Does a sum of classical squares stay positive?

(a) On the line, with [x, p] = i, let H be the Weyl-ordered operator with the symbol h = (x²/2 + p² − 1)² + p². Prove or refute the claim H ≥ 0, and enclose E₀, the infimum of ⟨H⟩.
(b) As in (a), with h = (x²/2 + p² − 3)² + p².

Bounds are rounded outwards (lower ones down, upper ones up). Gaps and percentages come from the rounded numbers as printed.

(a) Expanded, h = x⁴/4 + x²p² + p⁴ − x² − p² + 1. Weyl ordering turns x²p² into px²p − 1/2. So H = p⁴ + px²p − p² + (1/4)x⁴ − x² + 1/2.

H is real, so take ψ real. Products are reduced by parts: ∫fψψ′ = −½∫f′ψ², ∫fψ′ψ″ = −½∫f′ψ′² and ∫fψψ″ = ∫(½f″ψ² − fψ′²).

The squares
  ‖ψ″ − (1/2)x²ψ + (27/25)ψ‖² = ⟨p⁴ + px²p − (54/25)p² + (1/4)x⁴ − (27/25)x² + 104/625⟩
  (29/25)‖ψ′ + (15/58)xψ‖² = ⟨(29/25)p² + (9/116)x² − 3/10⟩
  (7/2900)‖xψ‖² = ⟨(7/2900)x²⟩
add up to ⟨H − 396/625⟩, so E₀ ≥ 396/625 = 0.6336.

Mixing xψ′ into the squares does better:
  ‖ψ″ + (1/2)x²ψ + (7/5)xψ′ + (11/20)ψ‖² = ⟨p⁴ + (24/25)px²p − (5/2)p² + (1/4)x⁴ − (31/20)x² + 213/400⟩
  (1/25)‖xψ′ + (3/4)ψ‖² = ⟨(1/25)px²p − 3/400⟩
  (3/2)‖ψ′ + (3/5)xψ‖² = ⟨(3/2)p² + (27/50)x² − 9/10⟩
  (1/100)‖xψ‖² = ⟨(1/100)x²⟩
These add up to ⟨H − 7/8⟩, so E₀ ≥ 7/8 = 0.875.

The state e^(−3x²/10) has ⟨p⁴⟩ = 27/100, ⟨px²p⟩ = 3/4, ⟨p²⟩ = 3/10, ⟨x⁴⟩ = 25/12 and ⟨x²⟩ = 5/6, so E₀ ≤ 27/100 + 3/4 − 3/10 + 25/48 − 5/6 + 1/2 = 363/400 = 0.9075.

So 0.8750 ≤ E₀ ≤ 0.9075, a gap of 3.6% of |E₀|. Numerically (uncertified) E₀ ≈ 0.90705. On the same scale the lower bounds 0.6336 and 0.8750 miss it by 30% and 3.5%, and the upper by 0.050%. The claim holds here. It can fail: the symbol x²p² gives px²p − 1/2, whose infimum is −1/4.

(b) Expanded, h = x⁴/4 + x²p² + p⁴ − 3x² − 5p² + 9. So H = p⁴ + px²p − 5p² + (1/4)x⁴ − 3x² + 17/2.

The squares
  ‖ψ″ − (23/50)x²ψ − (19/100)xψ′ + (13/5)ψ‖² = ⟨p⁴ + (9561/10000)px²p − (501/100)p² + (529/2500)x⁴ − (13271/5000)x² + 3167/500⟩
  (24/625)‖x²ψ + (401/384)xψ′ − (95/32)ψ‖² = ⟨(160801/3840000)px²p + (24/625)x⁴ − (3483/10000)x² + 29279/64000⟩
  (311/153600)‖xψ′ + (468/311)ψ‖² = ⟨(311/153600)px²p + 6123/3980800⟩
  (1/100)‖ψ′‖² = ⟨(1/100)p²⟩
  (1/400)‖xψ‖² = ⟨(1/400)x²⟩
add up to ⟨H − 53087/31100⟩, so E₀ ≥ 53087/31100 > 1.70.

The state e^(−x²/4) has ⟨p⁴⟩ = 3/16, ⟨px²p⟩ = 3/4, ⟨p²⟩ = 1/4, ⟨x⁴⟩ = 3 and ⟨x²⟩ = 1, so E₀ ≤ 3/16 + 3/4 − 5/4 + 3/4 − 3 + 17/2 = 95/16 < 5.94.

The state (1 − 5x²/3)e^(−x²/3) has ⟨p⁴⟩ = 611/153, ⟨px²p⟩ = 251/68, ⟨p²⟩ = 77/51, ⟨x⁴⟩ = 6219/272 and ⟨x²⟩ = 271/68, so E₀ ≤ 611/153 + 251/68 − 385/51 + 6219/1088 − 813/68 + 17/2 = 23459/9792 < 2.40.

So 1.70 ≤ E₀ ≤ 2.40, a gap of 32% of |E₀|. Numerically (uncertified) E₀ ≈ 2.166. On the same scale the lower bound misses it by 22%, and the upper bounds 5.94 and 2.40 by 174% and 11%. The claim holds here.